Ground-state bootstrap of four planar rotors with cosine coupling

The angles φⱼ have period 2π, and nⱼ = −i ∂/∂φⱼ has no cut-off. H = n₁² + n₂² + n₃² + n₄² + V, with
  V = cos(φ₁ + φ₃) − 2 cos(φ₁ + φ₄) − cos(φ₂ + φ₃) + cos(φ₃ + φ₄).
Bound the ground energy E₀ on both sides.

Bounds are rounded outwards (lower ones down, upper ones up). Gaps and growth factors come from the printed numbers.

The ground state is invariant under (φ₁, φ₂, φ₃, φ₄) → (−φ₁, −φ₂, −φ₃, −φ₄), (φ₁, φ₂, φ₃, φ₄) → (φ₁ + π, φ₂ + π, φ₃ + π, φ₄ + π) and (φ₁, φ₄) → (φ₄, φ₁). For an angle θ, write i[H, θ] = 2κm with [θ, m] = i, and V′ = i[m, V]. The stationarity of m sin tθ is the recursion 2κt⟨m cos tθ m⟩ = ⟨V′ sin tθ⟩ − ½κt³⟨cos tθ⟩. For instance, at t = 1:
  θ = φ₁ + φ₃: κ = 2, m = 0.5n₁ + 0.5n₃, V′ = −sin(φ₁ + φ₃) + sin(φ₁ + φ₄) + 0.5 sin(φ₂ + φ₃) − 0.5 sin(φ₃ + φ₄)
    ⟨m cos θ m⟩ = (−2 − 4⟨cos(φ₁ + φ₃)⟩ − ⟨cos(φ₁ − φ₄)⟩ + ⟨cos(φ₁ − φ₂)⟩ + 2⟨cos(φ₃ − φ₄)⟩ + 2⟨cos(2φ₁ + 2φ₃)⟩ − 2⟨cos(2φ₁ + φ₃ + φ₄)⟩ − ⟨cos(φ₁ + φ₂ + 2φ₃)⟩ + ⟨cos(φ₁ + 2φ₃ + φ₄)⟩)/16
  θ = φ₁ + φ₄: κ = 2, m = 0.5n₁ + 0.5n₄, V′ = −0.5 sin(φ₁ + φ₃) + 2 sin(φ₁ + φ₄) − 0.5 sin(φ₃ + φ₄)
    ⟨m cos θ m⟩ = (4 − 4⟨cos(φ₁ + φ₄)⟩ − ⟨cos(φ₁ − φ₃)⟩ − ⟨cos(φ₃ − φ₄)⟩ + ⟨cos(2φ₁ + φ₃ + φ₄)⟩ − 4⟨cos(2φ₁ + 2φ₄)⟩ + ⟨cos(φ₁ + φ₃ + 2φ₄)⟩)/16

For a real periodic F, H is the local energy ε = (H exp F)/exp F plus a positive form in the operators ∂ⱼ − ∂ⱼF. Take
  F = −0.23 cos(φ₁ + φ₃) + 0.49 cos(φ₁ + φ₄) + 0.3 cos(φ₂ + φ₃) − 0.23 cos(φ₃ + φ₄)
  ∂₁F = 0.23 sin(φ₁ + φ₃) − 0.49 sin(φ₁ + φ₄)
  ∂₂F = −0.3 sin(φ₂ + φ₃)
  ∂₃F = 0.23 sin(φ₁ + φ₃) − 0.3 sin(φ₂ + φ₃) + 0.23 sin(φ₃ + φ₄)
  ∂₄F = −0.49 sin(φ₁ + φ₄) + 0.23 sin(φ₃ + φ₄)
  ε = −0.4359 + 0.54 cos(φ₁ + φ₃) − 1.02 cos(φ₁ + φ₄) − 0.0529 cos(φ₁ − φ₄) + 0.1127 cos(φ₁ − φ₃) + 0.069 cos(φ₁ − φ₂) − 0.4 cos(φ₂ + φ₃) + 0.069 cos(φ₂ − φ₄) + 0.54 cos(φ₃ + φ₄) + 0.1127 cos(φ₃ − φ₄) + 0.0529 cos(2φ₁ + 2φ₃) − 0.1127 cos(2φ₁ + φ₃ + φ₄) + 0.2401 cos(2φ₁ + 2φ₄) − 0.069 cos(φ₁ + φ₂ + 2φ₃) + 0.0529 cos(φ₁ + 2φ₃ + φ₄) − 0.1127 cos(φ₁ + φ₃ + 2φ₄) + 0.09 cos(2φ₂ + 2φ₃) − 0.069 cos(φ₂ + 2φ₃ + φ₄) + 0.0529 cos(2φ₃ + 2φ₄)
A sum of squares proves ε ≥ −2.7, so E₀ ≥ −2.7.

At level L, an operator O combines products of up to L of V's exponentials, and of up to L − 1 with one nⱼ. Every state has ⟨O†O⟩ ≥ 0, and the ground state is stationary and has ⟨O†[H, O]⟩ ≥ 0 too. The least and greatest ⟨H⟩ that they allow bound E₀, by exactly checked semidefinite duals. The gap is from the lower bound to the best trial energy, relative to the energy gained from V, −E₀ ≈ 1.53.

L | operators | lower, from ⟨O†O⟩ alone | lower | upper | gap | seconds
1 | 13 | −2.09 | −1.86 | none | 0.22 | 0.1
2 | 77 | −1.598 | −1.555 | 0.97 | 0.019 | 7

Trial states give E₀ ≤ −1.19 (a product state) and E₀ ≤ −1.526 (all |nⱼ| ≤ 6). With constraints left out at level 2:

restriction | lower | distance from the best trial energy grows by
only multiples of one term's angle | −1.574 | ×1.7
no product of two exponentials | −1.626 | ×3.4
no new operator uses φ₁ + φ₃ or φ₃ + φ₄ | −1.68 | ×5.3
no new operator uses φ₁ + φ₄ | −1.67 | ×5.0
no new operator uses φ₂ + φ₃ | −1.615 | ×3.1

The constraints bound other means too. The last two columns are uncertified.

mean of | certified at level 2, with ⟨H⟩ ≤ the trial energy | an optimum of ⟨O†O⟩ ≥ 0 at level 1 | product state
cos(φ₁ + φ₃) | [−0.55, −0.43] | −0.57 | −0.57
cos(φ₁ + φ₄) | [0.591, 0.672] | 0.67 | 0.58
cos(φ₂ + φ₃) | [0.39, 0.55] | 0.56 | 0.40
n₁² | [0.31, 0.43] | 0.28 | 0.46
n₁n₂ | [−0.021, 0.011] | −0.0037 | 0 within 10⁻⁴

The harmonic approximation min V + ½Σω, with min V ≈ −5 and ω ≈ 1.01, 1.41, 2.33, 3.40, gives −0.925, which is provably too high.